Lower bounds from spin-reflection positivity for a C₁₀H₁₀ hydrocarbon with one hexagon in the Pariser–Parr–Pople model

The molecule is C₁₀H₁₀, with the SMILES C=CC1=CC=CC(=C)C1=C. Its 10 carbons, numbered in that order, have one π orbital each, and the 10 bonds are 1–2–…–8, 9–10, 3–9 and 7–9. The Hamiltonian is H = −Σ tᵢⱼhᵢⱼ + U Σ nᵢ↑nᵢ↓ + Σ Vᵢⱼ(nᵢ − 1)(nⱼ − 1), where hᵢⱼ = Σσ (c†ᵢσ cⱼσ + h.c.) hops along a bond. The hopping tᵢⱼ is 2.2 eV on 2–3, 3–9, 4–5, 6–7 and 7–9, and 2.6 eV on the other bonds, with U = 8 eV. The geometry is idealized as flat, with bonds of 1.4 Å, regular rings, radial bonds from the rings and 120° angles in the chains; 1–2–3–9 is trans. The last sum has each pair of atoms once. At r Å apart, Vᵢⱼ is the screened form U/(2√(1 + 0.6117r²)) rounded to 0.01 eV, which at the shortest distances gives 2.70 eV at 1.40 Å, 1.87 eV at 2.42 Å and 1.66 eV at 2.80 Å.

E(M) is the lowest energy of this finite lattice model with 10 π electrons and Sᶻ = M, that is, with total spin at least M. We certify these energies and the spin gap.

Bounds are rounded outwards (lower ones down, upper ones up), unless marked ≈. Differences and percentages come from the printed numbers, and errors marked < are rounded up.

Atoms 1, 3, 5, 7 and 10 form one sublattice, against five in the other, and we start from half the difference, M = 0. Exchange particles and holes for the down spins, with a sign on one sublattice. A state becomes a 252×252 matrix W, indexed by the occupations a of five up electrons and b of five down holes. H acts as L(W) = TW + WT + D∘W, where T is the spinless hopping, ∘ multiplies entries, and D(a, b) = ½Σᵢⱼ Vᵢⱼ(aᵢ − bᵢ)(aⱼ − bⱼ) with Vᵢᵢ = 8 eV. Moving one electron from atom 1 to 2 costs D = 8 − 2.7 = 5.3 eV. The matrix V has no eigenvalue below 4.58 eV, so the cross term −a·Vb is minus a Gram matrix.

Replacing a Hermitian W by |W| can't raise that term and changes no other, so some lowest state has W₀ ⪰ 0 (Lieb). If W ≻ 0 and L(W) ⪰ eW, then E(0) tr(W₀W) = tr(W₀L(W)) ≥ e tr(W₀W). This matrix form of Barta's bound needs only 252×252 factorizations for 63,504 amplitudes. The Hückel levels are ±5.369, ±3.716, ±3.119, ±2.212 and ±0.863 eV. W = 1 has L(W) = 2T, so the lowest five give e ≈ 2×(−15.279) = −30.558 eV. The best determinant found gives −17.39267 eV and a converged Lanczos vector −19.54993 eV. Errors below are measured from the latter, as shares of the correlation energy between the two, 2.15726 eV.

The matrix exp(−βT) is a projected spin-density-wave state, and multiplying its entries by exp(−gD), a Jastrow factor, keeps it positive (β and g are in 1/eV). With tr W² = 1 and δ = 10⁻⁷ added to the diagonal, the largest e and the Rayleigh quotient bracket E(0) (a dash is below −100):

β | g = 0 | g = 0.02 | g = 0.05 | g = 0.07 | g = 0.1
0.2 | [−21.7, −15.7] | [−22.1, −15.1] | [−22.9, −14.0] | [−23.4, −13.2] | [−24.1, −11.9]
0.4 | [–, −18.1] | [−53, −18.3] | [−20.48, −18.3] | [−20.8, −18.0] | [−21.6, −17.1]
0.5 | [–, −18.0] | [−81, −18.60] | [−24.7, −18.91] | [−20.32, −18.80] | [−21.1, −18.2]
1 | [–, −17.3] | [–, −18.2] | [−51, −19.10] | [−35, −19.35] | [−31, −19.27]
2 | [–, −16.9] | [–, −17.9] | [−90, −18.88] | [−71, −19.20] | [−55, −19.21]
5 | [–, −16.9] | [–, −17.8] | [–, −18.83] | [–, −19.16] | [–, −19.18]

The best lower bound here, at β = 0.5 and g = 0.07, errs by 36%, and the best upper bound, at β = 1 and g = 0.07, by 9.3%. The latter state's own lower bound is worse than that of W = 1. Lanczos vectors grown from W = 1 needn't be positive, so δ is tuned for their lower bounds.

steps | least eigenvalue of W | δ | E(0) ≥ | error | E(0) ≤ | error
4 | −0.04 | 0.1 | −23.39 | 178% | −15.995 | 165%
8 | −0.009 | 0.1 | −21.48 | 89% | −19.267 | 13%
12 | −0.001 | 0.01 | −21.85 | 107% | −19.5408 | 0.42%
16 | −2×10⁻⁴ | 0.003 | −20.74 | 55% | −19.54958 | 0.016%
24 | 2×10⁻⁶ | 10⁻⁴ | −19.611 | 2.8% | −19.54993 | <0.0005%

After 67 Lanczos steps, W's eigenvalues begin 0.871, 0.287, 0.210, 0.176 and 0.164. With δ = 10⁻⁹ it proves −19.54995 ≤ E(0) ≤ −19.54993 eV, in 0.5 s. Other sectors go the same way.

M | size of W | free electrons | E(M) ≥ | E(M) ≤ | E(M) − E(M − 1)
0 | 252 | −30.558 | −19.5500 | −19.5499 | –
1 | 210 | −28.832 | −18.2670 | −18.2669 | [1.2829, 1.2831]
2 | 120 | −24.408 | −15.3740 | −15.3738 | [2.8929, 2.8932]
3 | 45 | −18.170 | −11.4202 | −11.4201 | [3.9536, 3.9539]
4 | 10 | −10.738 | −6.5652 | −6.5651 | [4.8549, 4.8551]
5 | 1 | 0.000 | 0.0000 | 0.0000 | [6.5651, 6.5652]

So the ground state is a singlet, and the lowest state of higher spin is 1.2829 to 1.2831 eV above it, against 1.726 eV for free electrons.